20 free fermions in a decomino

· · · A B
C D E F ·
G H I J ·

A to J are unit squares. Spinless fermions fill the lowest 20 levels λₙ of the continuum −∇² in their union, which has hard walls. Bound each level and the total energy. How evenly do they spread?

Bounds are rounded outwards (lower ones down, upper ones up). Gaps and percentages come from the printed bounds.

With area 10, the Li–Yau bound on the sum is 2π×20²/10 ≥ 251.3. Cutting the region into rectangles, and freeing each side that isn't entirely wall, lowers every level. A rectangle's levels are π² times the sum of (half-waves/length)² along x and y:

piece | size | hard on | levels/π²
AB | 2×1 | left, right, top | (1/2)² + (1/2)² = 1/2; 1 + (1/2)² = 5/4; (1/2)² + (3/2)² = 5/2; (3/2)² + (1/2)² = 5/2; too high: 1 + (3/2)² = 13/4
CDEGHI | 3×2 | left, bottom, top | (1/6)² + (1/2)² = 5/18; (1/2)² + (1/2)² = 1/2; (5/6)² + (1/2)² = 17/18; (1/6)² + 1 = 37/36; (1/2)² + 1 = 5/4; (7/6)² + (1/2)² = 29/18; (5/6)² + 1 = 61/36; (1/6)² + (3/2)² = 41/18; (7/6)² + 1 = 85/36; (1/2)² + (3/2)² = 5/2; (3/2)² + (1/2)² = 5/2; too high: (5/6)² + (3/2)² = 53/18
FJ | 1×2 | right, bottom | (1/2)² + (1/4)² = 5/16; (1/2)² + (3/4)² = 13/16; (1/2)² + (5/4)² = 29/16; (3/2)² + (1/4)² = 37/16; (3/2)² + (3/4)² = 45/16; too high: (1/2)² + (7/4)² = 53/16

Hard partitions raise every level:

piece | size | levels/π²
AB | 2×1 | (1/2)² + 1 = 5/4; 1 + 1 = 2; (3/2)² + 1 = 13/4; too high: (1/2)² + 2² = 17/4
CDEFGHIJ | 4×2 | (1/4)² + (1/2)² = 5/16; (1/2)² + (1/2)² = 1/2; (3/4)² + (1/2)² = 13/16; (1/4)² + 1 = 17/16; (1/2)² + 1 = 5/4; 1 + (1/2)² = 5/4; (3/4)² + 1 = 25/16; (5/4)² + (1/2)² = 29/16; 1 + 1 = 2; (1/4)² + (3/2)² = 37/16; (1/2)² + (3/2)² = 5/2; (3/2)² + (1/2)² = 5/2; (5/4)² + 1 = 41/16; (3/4)² + (3/2)² = 45/16; 1 + (3/2)² = 13/4; (3/2)² + 1 = 13/4; (7/4)² + (1/2)² = 53/16; too high: (5/4)² + (3/2)² = 61/16

Crouzeix–Raviart levels μₙ on triangles of diameter at most h give 1/λₙ ≤ 1/μₙ + (0.1893h)² (Liu). This proves λ₂₂ ≥ 37.2, which lets the Lehmann–Goerisch method turn 21 piecewise polynomial Ritz functions into lower bounds. Level by level, there are four lower bounds and two upper ones:

n | ≥ cut | ≥ enclosing 5×3 box | ≥ Liu | ≥ Lehmann | ≤ Ritz | ≤ partitioned
1 | 2.74 | 1.49 | 3.03 | 3.04543 | 3.04544 | 3.09
2 | 3.08 | 2.67 | 4.78 | 4.80297 | 4.80298 | 4.94
3 | 4.93 | 4.64 | 7.64 | 7.68464 | 7.68466 | 8.02
4 | 4.93 | 4.78 | 9.31 | 9.39597 | 9.39601 | 10.49
5 | 8.01 | 5.96 | 10.57 | 10.63921 | 10.63922 | 12.34
6 | 9.32 | 7.41 | 12.14 | 12.21955 | 12.21957 | 12.34
7 | 10.14 | 7.93 | 12.27 | 12.33390 | 12.33391 | 12.34
8 | 12.33 | 10.26 | 14.69 | 14.77817 | 14.77819 | 15.43
9 | 12.33 | 10.70 | 17.07 | 17.18715 | 17.18717 | 17.89
10 | 15.90 | 10.96 | 17.86 | 18.00281 | 18.00284 | 19.74
11 | 16.72 | 11.44 | 19.60 | 19.73920 | 19.73921 | 19.74
12 | 17.88 | 13.42 | 22.11 | 22.36185 | 22.36191 | 22.83
13 | 22.48 | 14.25 | 23.38 | 23.62889 | 23.62897 | 24.68
14 | 22.82 | 15.30 | 24.28 | 24.55895 | 24.55908 | 24.68
15 | 23.30 | 16.18 | 24.80 | 25.03619 | 25.03641 | 25.30
16 | 24.67 | 17.94 | 26.25 | 26.53904 | 26.53930 | 27.76
17 | 24.67 | 18.59 | 29.48 | 29.82612 | 29.82681 | 32.08
18 | 24.67 | 19.12 | 30.32 | 30.78436 | 30.78531 | 32.08
19 | 24.67 | 19.73 | 31.66 | 32.03193 | 32.03390 | 32.08
20 | 27.75 | 20.44 | 32.16 | 32.63665 | 32.63794 | 32.70

Below, bracketing sums the cut and partitioned columns, and the finer Liu row and the last row sum theirs. The other rows are separate runs. Rows with a polynomial degree use Lehmann–Goerisch and Ritz, on meshes that are plain or graded towards the re-entrant corners. Liu's totals are compared with the last upper bound.

method | size | total ≥ | total ≤ | gap/upper | time
bracketing | 3 and 2 pieces | 313 | 391 | 20% | –
Liu, h = 0.35 | 448 edges | 327.0 | – | 13% | 40 ms
Liu, h = 0.088 | 7552 edges | 373.4 | – | 1.0% | 0.7 s
degree 2 | 129 functions | 290 | 397 | 27% | 20 ms
degree 3 | 313 functions | 372.1 | 378.5 | 1.7% | 30 ms
degree 3, graded | 517 functions | 373.8 | 378.2 | 1.2% | 40 ms
degree 5, graded | 2081 functions | 377.2329 | 377.2389 | 0.0016% | 0.1 s

A uniform gas would have 2.00 particles per unit area. The trial determinant has these densities, uncertified:

   ·    ·    · 1.83 1.43
1.88 2.26 2.25 2.18    ·
1.88 2.23 2.24 1.82    ·